Weighted clusters for the spin-1 bilinear-biquadratic model on the hyperkagome lattice, b = 0.8

Spins 1 sit on the infinite hyperkagome lattice (corner-sharing triangles in three dimensions). Its 3D cell has six sites (A1 to A6), and A4(0,1,0) is A4 shifted by (0,1,0) cells. Each cell's twelve bonds are equivalent, with J = 1: A1–A2, A1–A3, A1–A4, A1–A5, A2–A4(0,1,0), A2–A5, A2–A6(1,1,0), A3–A4, A3–A5(0,0,1), A3–A6, A4–A6(1,0,0), A5–A6(0,0,−1).
H = Σ J [Sᵢ·Sⱼ + b (Sᵢ·Sⱼ)²] counts each bond once, with b = 0.8 and ħ = 1. Bound the ground-state energy per site, e.

Bounds are rounded outwards (lower ones down, upper ones up). Unless stated otherwise, gaps and percentages come from the printed numbers.

Let c be the mean of ⟨S·S⟩ over the bonds and q that of ⟨(S·S)²⟩ over the bonds. Then e = 2c + 1.6 q. One bond has S·S = −2, −1, 1 at total spin 0, 1, 2, with levels 1.2, −0.2, 1.8. Term by term, e ≥ −2 × 0.2 = −0.4000.

Any state bounds e from above. These repeat a unit along the given cell vectors, perhaps with commuting or disjoint gates on top, so that interval arithmetic can evaluate them on the infinite lattice.
optimized unit | repeated by | e ≤
six unentangled spins | (1,0,0) (0,1,0) (0,0,1) | 1.4182
two 9-site clusters | (1,1,−1) (1,0,1) (0,1,1) | 0.8675
one 10-site and two 7-site clusters joined by six 3-site gates | (1,2,1) (1,0,1) (1,0,−1) | 0.8243

For Anderson's cluster bound, spread one cell's total couplings, 12 for c and 9.6 for q, over the matching terms in a cluster, to make an operator W. Averaged over its symmetry copies, ⟨W⟩ = 6e in the ground state, so e ≥ λ/6 for its lowest eigenvalue λ. The weights can be tuned, and other terms added with weights that cancel over equivalent places, since neither changes that average. These are six of 34 clusters tried with tuned weights, each the best trade-off of bound and simplicity in its size range, except V, picked as a weaker contrast:
I, A1 with three of its four neighbours: A1, A2, A5, A3
II, A1 with its four neighbours: A1, A2, A3, A4, A5
III, a triangle with four of its six neighbours: A1, A2, A5, A3, A3(0,0,−1), A4, A6(0,0,−1)
IV, A1 with its four neighbours and three further sites: A1, A2, A5, A3, A4, A6(0,0,−1), A3(0,0,−1), A6(1,0,0)
V, a bond with two of its five neighbours and four further sites: A1, A2, A3, A6(1,1,0), A6, A3(1,1,0), A4(−1,0,0), A4(1,1,0)
VI, A1 with its four neighbours and four further sites: A1, A2, A5, A3, A4, A6(0,0,−1), A3(0,0,−1), A6, A5(0,0,1)

The table has certified lower bounds on e, with the number of free weights in brackets. The gap is from a row's best bound to the best trial state's energy, relative to 1.3090, that state's depth below the infinite-temperature energy 32/15.
cluster | sites | bonds | equal weights | tuned weights | added pair terms | added four-site terms | gap | seconds
I | 4 | 4 | 0.0693 | 0.2595 (6) | none free | none free | 43% | <0.1
II | 5 | 6 | 0.2287 | 0.5411 (2) | none free | none free | 22% | 0.2
III | 7 | 9 | 0.2771 | 0.5539 (8) | 0.5550 (12) | 0.5553 (21) | 21% | 0.6
IV | 8 | 10 | 0.3484 | 0.5572 (18) | 0.5626 (40) | 0.5651 (139) | 20% | 16
V | 8 | 7 | 0.0461 | 0.0989 (6) | 0.0990 (10) | 0.0990 (16) | 55% | 0.8
VI | 9 | 12 | 0.3169 | 0.5680 (10) | 0.5870 (22) | not run | 18% | 4
On VI, tuned weights close 49% of the gap from 0.3169 and added pair terms 3.7%. The 7 sites of III beat the 8 of V by 0.4563.

Number the sites of VI from 1 to 9. Each row's terms share its weight evenly.
for | terms | equal weight | mean in a ground state of that W | tuned weight
c | 1–2, 1–5 | 2 | −0.891 | 1.751
c | 1–3, 1–4 | 2 | −0.333 | 4.517
c | 2–3, 4–5 | 2 | −0.504 | 1.768
c | 3–6, 4–8 | 2 | −0.846 | 2.073
c | 3–7, 4–9 | 2 | −0.846 | 2.068
c | 6–7, 8–9 | 2 | −1.000 | −0.177
q | 1–2, 1–5 | 1.6 | 1.066 | 1.111
q | 1–3, 1–4 | 1.6 | 1.267 | 3.877
q | 2–3, 4–5 | 1.6 | 1.224 | 1.204
q | 3–6, 4–8 | 1.6 | 1.079 | 1.823
q | 3–7, 4–9 | 1.6 | 1.079 | 1.807
q | 6–7, 8–9 | 1.6 | 1.000 | −0.222
Equal weights let c be −1.000 on 6–7 but −0.333 on the equivalent 1–3. Tuning gives these two terms the weights −0.089 and 2.3, and both means become −0.649 in a mixture of the tuned W's lowest states. For total Sᶻ = 1, 2, 3, 4, 5, W's lowest levels are 3.4079, 3.4079, 3.4079, 3.7972, 3.9699, and no other sector goes below the least of them. With these rounded weights, interval Cholesky factorization proves W ≥ 3.4078, so e ≥ 0.5679. The table's 0.5680 comes from a separate certificate, with the weights tuned to seven decimals.

That optimum still tells apart operators that the lattice makes equivalent. Added terms equalize the sets (a), (b) and (c) in turn, each the best of up to four tried, using eight of the twelve further free weights.
set | added terms | mean just before its turn | weight
(a) | S·S on 1–7, 1–9 | 0.166 | 0.14
(a) | S·S on 2–5 | −0.360 | −0.26
(a) | S·S on 2–6, 5–8 | 0.090 | −0.04
(a) | S·S on 3–4 | −0.071 | 0.16
(b) | (S·S)² on 1–7, 1–9 | 1.351 | 0.12
(b) | (S·S)² on 2–5 | 1.209 | −0.27
(b) | (S·S)² on 2–6, 5–8 | 1.327 | −0.01
(b) | (S·S)² on 3–4 | 1.330 | 0.16
(c) | S·S on 1–6, 1–8 | 0.216 | −0.2
(c) | S·S on 2–4, 3–5 | 0.275 | 0.09
(c) | S·S on 2–7, 5–9 | 0.347 | 0.11
The twelve earlier weights are now 2.15, 4.28, 1.72, 1.93, 1.95, −0.03, 1.6, 3.65, 1.18, 1.74, 1.55, −0.12. With this rounding, W ≥ 3.4941, so e ≥ 0.5823, a gain of 0.0144. With unrounded weights, the three steps bring 57%, 30% and 13% of the gain. The table's 0.5870 comes from a separate certificate, with all 22 free weights tuned to seven decimals.

The best lower bound is the table's entry for VI with added pair terms, whose certificate isn't printed. So 0.5870 ≤ e ≤ 0.8243, which is 0.5939 to 0.8312 below the unentangled state's 1.4182. Diagonalizing 12 sites with periods (1,1,0) (1,0,1) (0,1,1) gives an uncertified 0.6165.
uncertified mean | optimum of cluster VI | best trial state | difference × coefficient in e
c | −0.6435 | −0.5463 | 0.1944
q | 1.1712 | 1.1980 | 0.0429
The last column adds up to 0.2373, which is cluster VI's gap.

Retuning cluster IV, without added terms, at other values of b gives these bounds, beside its uncertified means:
b | e ≥ | c | q
0.2 | −0.9500 | −0.75 | 1.38
0.4 | −0.4186 | −0.72 | 1.29
0.6 | 0.0815 | −0.69 | 1.22
1 | 1.0154 | −0.62 | 1.13
1.2 | 1.4599 | −0.59 | 1.10
1.6 | 2.3211 | −0.53 | 1.06
Used as a trial state at another b, the original ground state has energy e + (2q)(b − 0.8), which can't be below that row's bound. Since e ≤ 0.8243, b = 0.2 gives q ≤ (−0.9500 − 0.8243)/(−1.2) ≤ 1.479.